Temple and Schur bounds for Cr₃Gd as an open chain of 4

Sites 1, 2, 3 are Cr³⁺ (s = 3/2); site 4 is Gd³⁺ (s = 7/2). H = Σ J Sᵢ·Sⱼ over 3 bonds (model values, cm⁻¹):
J = 11 on 2–3
J = 10 on 1–2
J = 2 on 3–4
Bound E(S), the lowest energy of total spin S, and find the ground state's spin.

Bounds are rounded outwards (lower ones down, upper ones up), and the squared elements w and the terms of Schur's sum are rounded up. Errors and differences come from the printed numbers.

With S(…) summing spins, H is H₀ = 10 S(1,3)·S₂ plus V = S₂·S₃ + 2 S₃·S₄. If S(1,3) and S(1,2,3) have spins a and b, H₀ has Kambe's levels ε = −5 a(a+1) + 5 b(b+1) − 18.75. Piece by piece,
  S₃·S(2,4) ≥ −(3/2)×(5 + 1) = −9
  S₃·S₄ ≥ −(3/2)×(7/2 + 1) = −6.75
Pairs in several pieces get their full J: 2×1 = 2 on 3–4. So V ≥ −9 − 6.75 = −15.75.

By Weyl, a sector's nth level is at least its nth ε − 15.75; ρ is this bound for n = 2. Its first Kambe state has ⟨H⟩ = η ≥ E, where each bond of V adds J × projection factors × the dot product of the groups it joins. V's squared elements w to other states follow from 6j symbols, and only nonzero ones are listed. Temple gives E ≥ η − Σw/(ρ − η) if η < ρ. The Schur complement gives E ≥ L if L < ρ and Σ w/(ε − 15.75 − L) ≤ η − L.

S = 2, 10 multiplets: (a, b) = (3, 3/2) at ε = −60, (3, 5/2) at −35, (2, 3/2) at −30, (1, 3/2) at −10, …
  η = −60 + 1×(1/2)×(−6) + 2×(4/5)×(−27/4) = −73.8, and ρ = −50.75.
  To (3, 5/2) at −35: w = 2²×36/25 = 5.76
  To (2, 3/2) at −30: w = (5×1 − 9×2)²×63/2000 = 5.3235
  To (2, 5/2) at −5: w = 2²×9/250 = 0.144
  Temple: E ≥ −73.8 − 11.2275/23.05 ≥ −74.288.
  Schur: L = −74.235 works, as 5.76/23.485 + 5.3235/28.485 + 0.144/53.485 ≤ 0.2453 + 0.1869 + 0.0027 = 0.4349 ≤ 0.435.

S = 3, 12 multiplets: (a, b) = (3, 3/2) at ε = −60, (2, 1/2) at −45, (3, 5/2) at −35, (2, 3/2) at −30, …
  η = −60 + 1×(1/2)×(−6) + 2×(4/5)×(−15/4) = −69, and ρ = −60.75.
  To (2, 1/2) at −45: w = 2²×189/40 = 18.9
  To (3, 5/2) at −35: w = 2²×3 = 12
  To (2, 3/2) at −30: w = (1 − 2)²×63/80 = 0.7875
  To (2, 5/2) at −5: w = 2²×3/40 = 0.3
  Temple: E ≥ −69 − 31.9875/8.25 ≥ −72.878.
  Schur: L = −71.394 works, as 18.9/10.644 + 12/20.644 + 0.7875/25.644 + 0.3/50.644 ≤ 1.7757 + 0.5813 + 0.0308 + 0.006 = 2.3938 ≤ 2.394.

S = 4, 12 multiplets: (a, b) = (3, 3/2) at ε = −60, (2, 1/2) at −45, (3, 5/2) at −35, (2, 3/2) at −30, …
  η = −60 + 1×(1/2)×(−6) + 2×(4/5)×(1/4) = −62.6, and ρ = −60.75.
  To (2, 1/2) at −45: w = 2²×49/8 = 24.5
  To (3, 5/2) at −35: w = 2²×99/25 = 15.84
  To (2, 3/2) at −30: w = (15×1 + 2)²×7/2000 = 1.0115
  To (2, 5/2) at −5: w = 2²×99/1000 = 0.396
  Temple: E ≥ −62.6 − 41.7475/1.85 ≥ −85.167, worse than Weyl's −75.75.
  Schur: L = −67.333 works, as 24.5/6.583 + 15.84/16.583 + 1.0115/21.583 + 0.396/46.583 ≤ 3.7218 + 0.9552 + 0.0469 + 0.0086 = 4.7325 ≤ 4.733.

S = 5, 10 multiplets: (a, b) = (3, 3/2) at ε = −60, (3, 5/2) at −35, (2, 3/2) at −30, (1, 3/2) at −10, …
  η = −60 + 1×(1/2)×(−6) + 2×(4/5)×(21/4) = −54.6, and ρ = −50.75.
  To (3, 5/2) at −35: w = 2²×84/25 = 13.44
  To (2, 3/2) at −30: w = (5×1 + 7×2)²×63/2000 < 11.372
  To (2, 5/2) at −5: w = 2²×21/250 = 0.336
  Temple: E ≥ −54.6 − 25.148/3.85 ≥ −61.132.
  Schur: L = −57.55 works, as 13.44/6.8 + 11.372/11.8 + 0.336/36.8 ≤ 1.97648 + 0.96373 + 0.00914 = 2.94935 ≤ 2.95.

Diagonalization certifies −74.12570 ≤ E(2) ≤ −74.12569. Errors from that upper end, relative to η − E ≈ −73.8 + 74.12569 = 0.32569, with Schur and Ritz keeping the lowest Kambe states exactly:
  Weyl: ≥ −75.75 (499%)
  Temple: ≥ −74.288 (50%)
  1 state: ≥ −74.235 (34%), ≤ −73.8 (100%)
  2 states: ≥ −74.160 (11%), ≤ −74.003 (38%)
  3 states: ≥ −74.1275 (0.56%), ≤ −74.1186 (2.2%)
  5 states: ≥ −74.12575 (0.018%), ≤ −74.12522 (0.14%)
Second-order perturbation theory, −73.8 − 5.76/25 − 5.3235/30 − 0.144/55 ≈ −74.210, is too low by 26% of η − E.

For other spins Weyl gives E(1) ≥ −50.75 from (3, 5/2), E(6) ≥ −50.75 from (3, 5/2), E(0) ≥ −15.75 from (3, 7/2), and no less for the rest. So S = 2 is lowest, by between −71.394 + 74.12569 = 2.73169 and −69 + 74.1257 = 5.1257 cm⁻¹.